Testing eight moments of four fermion modes

The c are fermion operators, and n = c†c. Does any state have these means?
  (a) ⟨n₁⟩ = 0.3, ⟨n₂⟩ = 0.85, ⟨n₁n₂⟩ = 0.2, ⟨n₂n₃⟩ = 0.45, ⟨n₂n₄⟩ = 0.2, ⟨n₁c†₂c₃⟩ = 0.1, ⟨n₁c†₂c₄⟩ = −0.1, ⟨n₂c†₃c₄⟩ = 0.3
  (b) ⟨n₁⟩ = 0.25, ⟨n₂⟩ = 0.5, ⟨n₁n₂⟩ = 0.05, ⟨n₂n₃⟩ = 0, ⟨n₂n₄⟩ = 0.25, ⟨n₁c†₂c₃⟩ = −0.05, ⟨n₁c†₂c₄⟩ = 0.15, ⟨n₂c†₃c₄⟩ = −0.3
  (c) ⟨n₁⟩ = 0.5, ⟨n₂⟩ = 0.5, ⟨n₁n₂⟩ = 0.4, ⟨n₂n₃⟩ = 0.1, ⟨n₂n₄⟩ = 0.4, ⟨n₁c†₂c₃⟩ = 0.2, ⟨n₁c†₂c₄⟩ = 0, ⟨n₂c†₃c₄⟩ = −0.2
  (d) ⟨n₁⟩ = 0.5, ⟨n₂⟩ = 0.9, ⟨n₁n₂⟩ = 0.5, ⟨n₂n₃⟩ = 0.4, ⟨n₂n₄⟩ = 0.1, ⟨n₁c†₂c₃⟩ = −0.5, ⟨n₁c†₂c₄⟩ = −0.2, ⟨n₂c†₃c₄⟩ = 0

(a) For A = x₁·n₁ + x₂·n₂ + x₃·c†₃c₂ + x₄·c†₄c₂ with real x, every state has ⟨A†A⟩ = xᵀMx ≥ 0 (the G condition). Here Mᵢⱼ is the real part of ⟨Oᵢ†Oⱼ⟩, for the operators O in A. The given means are real, so the adjoint of each operator has the same mean:
  M₁₁ = ⟨n₁⟩; M₁₂ = ⟨n₁n₂⟩; M₁₃ = ⟨n₁c†₂c₃⟩; M₁₄ = ⟨n₁c†₂c₄⟩
  M₂₂ = ⟨n₂⟩; M₂₃ = 0; M₂₄ = 0
  M₃₃ = ⟨n₂⟩ − ⟨n₂n₃⟩; M₃₄ = −⟨n₂c†₃c₄⟩
  M₄₄ = ⟨n₂⟩ − ⟨n₂n₄⟩
With the given numbers, M = [[0.3, 0.2, 0.1, −0.1], [0.2, 0.85, 0, 0], [0.1, 0, 0.4, −0.3], [−0.1, 0, −0.3, 0.65]]. No principal 2 × 2 minor is negative. Completing squares,
  20xᵀMx = (1/17)(4x₁ + 17x₂)² + (1/2)(x₁ + 4x₃ − 3x₄)² + (1/34)(−x₁ + 17x₄)² + (77/17)x₁².

No square has a negative coefficient, which proves nothing by itself. But the means are those of −2|1100⟩ − |1010⟩ + |1001⟩ + 3|0110⟩ + 2|0101⟩ + |0011⟩ (created in the order of the modes), of squared norm 20.

(b) With the given numbers, M = [[0.25, 0.05, −0.05, 0.15], [0.05, 0.5, 0, 0], [−0.05, 0, 0.5, 0.3], [0.15, 0, 0.3, 0.25]]. Completing squares,
  20xᵀMx = (1/10)(x₁ + 10x₂)² + (1/5)(3x₁ + 6x₃ + 5x₄)² + (1/70)(−23x₁ + 14x₃)² − (156/35)x₁².

The squared forms are independent, so a negative coefficient makes xᵀMx negative for some x, and no state has these means. For example, A = n₁ + c†₃c₂ − 2c†₄c₂ demands ⟨n₁⟩ + 5⟨n₂⟩ − ⟨n₂n₃⟩ − 4⟨n₂n₄⟩ + 2⟨n₁c†₂c₃⟩ − 4⟨n₁c†₂c₄⟩ + 4⟨n₂c†₃c₄⟩ ≥ 0, but 0.25 + 5·0.5 − 4·0.25 + 2·(−0.05) − 4·0.15 + 4·(−0.3) = −0.15.

(c) With the given numbers, M = [[0.5, 0.4, 0.2, 0], [0.4, 0.5, 0, 0], [0.2, 0, 0.4, 0.2], [0, 0, 0.2, 0.1]]. Completing squares,
  10xᵀMx = (2x₃ + x₄)² + (1/5)(4x₁ + 5x₂)² + (1/45)(9x₁ + 10x₃)² − (20/9)x₃².

No state has these means: A = n₁ − n₂ − c†₃c₂ + 2c†₄c₂ demands ⟨n₁⟩ + 6⟨n₂⟩ − 2⟨n₁n₂⟩ − ⟨n₂n₃⟩ − 4⟨n₂n₄⟩ − 2⟨n₁c†₂c₃⟩ + 4⟨n₁c†₂c₄⟩ + 4⟨n₂c†₃c₄⟩ ≥ 0, but 0.5 + 6·0.5 − 2·0.4 − 0.1 − 4·0.4 − 2·0.2 + 4·(−0.2) = −0.2.

(d) With the given numbers, M = [[0.5, 0.5, −0.5, −0.2], [0.5, 0.9, 0, 0], [−0.5, 0, 0.5, 0], [−0.2, 0, 0, 0.8]]. Completing squares,
  10xᵀMx = 5(−x₁ + x₃)² + (1/2)(−x₁ + 4x₄)² + (1/9)(5x₁ + 9x₂)² − (59/18)x₁².

No state has these means: A = 2n₁ − n₂ + c†₃c₂ demands 4⟨n₁⟩ + 2⟨n₂⟩ − 4⟨n₁n₂⟩ − ⟨n₂n₃⟩ + 4⟨n₁c†₂c₃⟩ ≥ 0, but 4·0.5 + 2·0.9 − 4·0.5 − 0.4 + 4·(−0.5) = −0.6.